A two-dimensional donor in a magnetic field, with a flux line: moment bounds

In effective atomic units H = ½(p + A)² − 1/r in the continuum plane, with A_φ = r + (1/3)/r and no spin. Enclose E, the lowest level that goes as e^(imφ) with m = −3 and vanishes at the origin.

Bounds are rounded outwards (lower ones down, upper ones up). Gaps and percentages come from the printed numbers.

The radial potential is (32/9)/r² − 1/r − 8/3 + ½r². Without the charge, the lowest radial function is g = r^(8/3) exp(−½r²), at 1. Write E = 1 − b. Then b > 0, and dropping the r² term gives b ≤ 4025/1083.

The true radial function ψ is positive, so μⱼ = ∫rʲgψ dr are moments of a positive measure. Testing the equation against rʲg gives (b + j)μⱼ₊₁ = μⱼ + ½j(j + 16/3)μⱼ₋₁. From μ₀ = 1,
  μ₁ = 1/b
  μ₂ = (μ₁ + (19/6)μ₀)/(b + 1) = (6 + 19b)/[6b(1 + b)]
  μ₃ = (μ₂ + (22/3)μ₁)/(b + 2) = (50 + 63b)/[6b(1 + b)(2 + b)]
  μ₄ = (μ₃ + (25/2)μ₂)/(b + 3) = (400 + 1226b + 475b²)/[12b(1 + b)(2 + b)(3 + b)]
  μ₅ = (μ₄ + (56/3)μ₃)/(b + 4) = (18000 + 30446b + 8481b²)/[36b(1 + b)(2 + b)(3 + b)(4 + b)]
  μ₆ = (μ₅ + (155/6)μ₄)/(b + 5) = (284000 + 883012b + 501492b² + 73625b³)/[72b(1 + b)(2 + b)(3 + b)(4 + b)(5 + b)]

So every Hankel determinant of the moments is positive. Each is cleared of positive factors here, and solved within the interval left so far.
  μ₀μ₂ − μ₁²: −6 + 19b² > 0, so b ≥ 0.56195.
  μ₁μ₃ − μ₂²: 228 + 186b − 572b² − 361b³ > 0, so b ≤ 0.65790.
  3×3, from μ₀ to μ₄: 2304 − 1800b − 23772b² − 10416b³ + 44914b⁴ + 43573b⁵ + 10108b⁶ > 0, so b ≥ 0.59672.
  3×3, from μ₁ to μ₅: 1692000 + 6423264b + 5552472b² − 10115880b³ − 25938892b⁴ − 20869990b⁵ − 7027159b⁶ − 840408b⁷ > 0, so b ≤ 0.60064.
  4×4, from μ₀ to μ₆: 1523232000 + 10846987776b + 18046774080b² − 30358635840b³ − 123300593568b⁴ − 97629454080b⁵ + 94406021752b⁶ + 239431800472b⁷ + 203502596864b⁸ + 92918879620b⁹ + 24124802423b¹⁰ + 3345885484b¹¹ + 192052000b¹² > 0, so b ≥ 0.59859.

To illustrate, take b a little off the final result. At b = 0.59, μ₁ to μ₄ are 1.69492, 3.05760, 5.97953 and 12.3118, and the matrix from μ₀ has pivots 1.00, 0.185 and −0.47. At b = 0.61, μ₁ to μ₅ are 1.63934, 2.98510, 5.74979, 11.9290 and 25.8695, and the matrix from μ₁ has pivots 1.64, 0.314 and −1.1. So both are excluded.

Exact root isolation continues this, with abs(b) taken at the last upper bound:
last moment | degree in b | b ≥ | b ≤ | gap/abs(b) | seconds
μ₂ | 2 | 0.5 | 3.8 | 5.5 | <0.001
μ₃ | 3 | 0.561 | 0.658 | 0.16 | 0.001
μ₄ | 6 | 0.596 | 0.658 | 0.10 | 0.002
μ₅ | 7 | 0.5967 | 0.6007 | 0.0067 | 0.003
μ₆ | 12 | 0.5985 | 0.6007 | 0.0037 | 0.007
μ₇ | 14 | 0.59859 | 0.59880 | 3.5e-4 | 0.007
μ₈ | 20 | 0.598698 | 0.598793 | 1.6e-4 | 0.01
μ₉ | 22 | 0.598698 | 0.598710 | 2.0e-5 | 0.02
μ₁₀ | 30 | 0.5987045 | 0.5987095 | 8.4e-6 | 0.04
μ₁₁ | 33 | 0.59870453 | 0.59870521 | 1.1e-6 | 0.05
μ₁₂ | 42 | 0.59870491 | 0.59870521 | 5.0e-7 | 0.1
So 0.40129479 ≤ E ≤ 0.40129509. First-order theory gives b ≈ Γ(19/6)/Γ(11/3) ≈ 0.5845, which understates the binding by 2.4%.